When does a Dirac level dive? Critical couplings of the softened Coulomb field r/(r² + 0.0016)

In the continuum in three dimensions (ħ = c = 1, unit mass), the radial Dirac equations are G′ + κG/r = (1 + E − V)F and F′ − κF/r = (1 − E + V)G. Here V = −ζf, with f = r/(r² + 0.0016). For κ = −1, 1 and −2, bound the ζ at which the lowest level reaches the lower continuum, E = −1. Errors are relative to that ζ.

Bounds are rounded outwards (lower ones down, upper ones up). Errors come from the printed numbers.

At E = −1, eliminating F leaves the form ∫[(G′ + κG/r)²/(ζf) + (2 − ζf)G²] dr, which is positive until the level dives. Completing the square with any y(r) gives ζ ≥ inf L, where L = (2 + y′ − 2κy/r)/((1 + y²)f). Setting the form to zero for a trial G, with averages in G², gives ζ ≤ (1 + √(1 + PK))/P, with P = ⟨f⟩ and K = ⟨(G′/G + κ/r)²/f⟩. From a simple start, and with coefficients from convex optimization, each step adds the term that does best and can be rounded and proved in interval arithmetic, with near ties going to the shorter formula. A few of the others, picked by rank, are compared with it, using unrounded and uncertified optima. The tables give L at a few radii, the lower bound's error, and the time to round and prove it. Errors are measured from the middle of a validated node count's interval.

Take κ = −1.
1. With y = 0.9, L = (2 + 1.8/r)/(1.81f) ≥ 1.24, tightest at r ≈ 0.15.
2. Adding 1/(0.2 + r) removes 90% of the error. That gain would be 92% as large with ln(1 + 10r) and 56% with r e^(−20r). With y = 1.73 − 0.345/(0.2 + r), y′ + 2y/r = 3.46/r − 1.725(2 + 5r)/(r(1 + 5r)²) and L ≥ 1.51, tightest at r ≈ 0.083 and 0.36.
3. Adding r e^(−50r) removes 34% of the error. That gain would be 78% as large with r/(0.0004 + r²) and 2.5% with r/(0.5 + r). With y = 1.69 − 0.337/(0.2 + r) − 11r e^(−50r), y′ + 2y/r = 3.38/r − 1.685(2 + 5r)/(r(1 + 5r)²) + (550r − 33)e^(−50r) and L ≥ 1.52, tightest at r ≈ 0.12 and 0.31.
4. Adding ln(1 + 2r) removes 42% of the error. That gain would be 99% as large with e^(−r) and 45% with r/(0.01 + r). With y = 1.45 − 0.284/(0.2 + r) − 13.875r e^(−50r) + 0.355 ln(1 + 2r), y′ + 2y/r = 2.9/r − 1.42(2 + 5r)/(r(1 + 5r)²) + 13.875(50r − 3)e^(−50r) + 0.71(ln(1 + 2r)/r + 1/(1 + 2r)) and L ≥ 1.528, tightest at r ≈ 0.011, 0.11 and 0.48.
A node count gives 1.5391 < ζ < 1.5392.
step | L(0.03) | L(0.09) | L(0.2) | L(0.45) | L(1) | error | time
1 | 2.85 | 1.31 | 1.26 | 1.50 | 2.10 | 19% | 10 ms
2 | 1.888 | 1.511 | 1.523 | 1.515 | 1.666 | 1.9% | 40 ms
3 | 1.603 | 1.524 | 1.524 | 1.530 | 1.695 | 1.2% | 0.1 s
4 | 1.562 | 1.531 | 1.541 | 1.529 | 1.582 | 0.72% | 0.2 s
G = r e^(−5.7r) has P ≈ 4.83919 and K = ⟨5.7²/f⟩ = 8.8463088, so ζ ≤ 1.575 (2.3%). G = r^(3/2) e^(−7.4√r) has P ≈ 4.41718 and K = ⟨(0.5/r − 3.7/√r)²/f⟩ ≈ 7.58798, so ζ ≤ 1.557 (1.2%).

Take κ = 1.
1. With y = −0.9, L = (2 + 1.8/r)/(1.81f) ≥ 1.24, tightest at r ≈ 0.15.
2. Adding 1/√r removes 86% of the error. That gain would be 94% as large with 1/(0.02 + r). With y = 0.7 − 0.6/√r, y′ − 2y/r = −1.4/r + 1.5/r^(3/2) and L ≥ 1.681, tightest at r ≈ 0.083 and 0.42.
3. Adding r/(0.0025 + r²) removes 62% of the error. That gain would be 98% as large with r/√(0.04 + r²). With y = 1.3 − 1.21/√r + 0.159r/(0.0025 + r²), y′ − 2y/r = −2.6/r + 3.025/r^(3/2) − 63.6(1 + 1200r²)/(1 + 400r²)² and L ≥ 1.727, tightest at r ≈ 0.13 and 0.60.
A node count gives 1.7555 < ζ < 1.7556.
step | L(0.03) | L(0.079) | L(0.17) | L(0.37) | L(1) | error | time
1 | 2.85 | 1.36 | 1.25 | 1.42 | 2.10 | 29% | 20 ms
2 | 2.353 | 1.682 | 1.733 | 1.689 | 2.083 | 4.2% | 60 ms
3 | 1.835 | 1.755 | 1.737 | 1.758 | 1.839 | 1.6% | 90 ms
G = r² e^(−8r) has P ≈ 3.78735 and K = ⟨(3/r − 8)²/f⟩ = 9.2288, so ζ ≤ 1.848 (5.3%). G = r^(7/2) e^(−17r^(1/3)) has P ≈ 3.46311 and K = ⟨(4.5/r − 17/(3r^(2/3)))²/f⟩ ≈ 7.30342, so ζ ≤ 1.770 (0.82%).

Take κ = −2.
1. With y = 0.9, L = (2 + 3.6/r)/(1.81f) ≥ 2.29, tightest at r ≈ 0.18.
2. Adding 1/(0.2 + r) removes 92% of the error. That gain would be 93% as large with e^(−5r). With y = 1.65 − 0.314/(0.2 + r), y′ + 4y/r = 6.6/r − 1.57(4 + 15r)/(r(1 + 5r)²) and L ≥ 2.517, tightest at r ≈ 0.11 and 0.39.
3. Adding r e^(−2r) removes 57% of the error. That gain would be about as large with r/(0.25 + r²). With y = 2.16 − 0.428/(0.2 + r) − 1.65r e^(−2r), y′ + 4y/r = 8.64/r − 2.14(4 + 15r)/(r(1 + 5r)²) + 1.65(2r − 5)e^(−2r) and L ≥ 2.5287, tightest at r ≈ 0.10, 0.35 and 1.2.
A node count gives 2.53747 < ζ < 2.53748.
step | L(0.05) | L(0.12) | L(0.23) | L(0.45) | L(1) | error | time
1 | 3.35 | 2.36 | 2.31 | 2.51 | 3.10 | 9.8% | 8 ms
2 | 2.736 | 2.521 | 2.528 | 2.519 | 2.659 | 0.81% | 50 ms
3 | 2.690 | 2.5307 | 2.5334 | 2.5306 | 2.5325 | 0.35% | 0.1 s
G = r² e^(−9.6r) has P ≈ 4.45423 and K = ⟨9.6²/f⟩ = 24.7077888, so ζ ≤ 2.591 (2.1%). G = r^(7/2) e^(−18r^(1/3)) has P ≈ 4.02423 and K = ⟨(1.5/r − 6/r^(2/3))²/f⟩ ≈ 20.9005, so ζ ≤ 2.5410 (0.14%).

The local and trial bounds alone prove that κ = −1 dives before κ = 1, and prove that κ = 1 dives before κ = −2. With ζ = Z/137, they put the critical charge for κ = −1 between 209.3 and 213.4.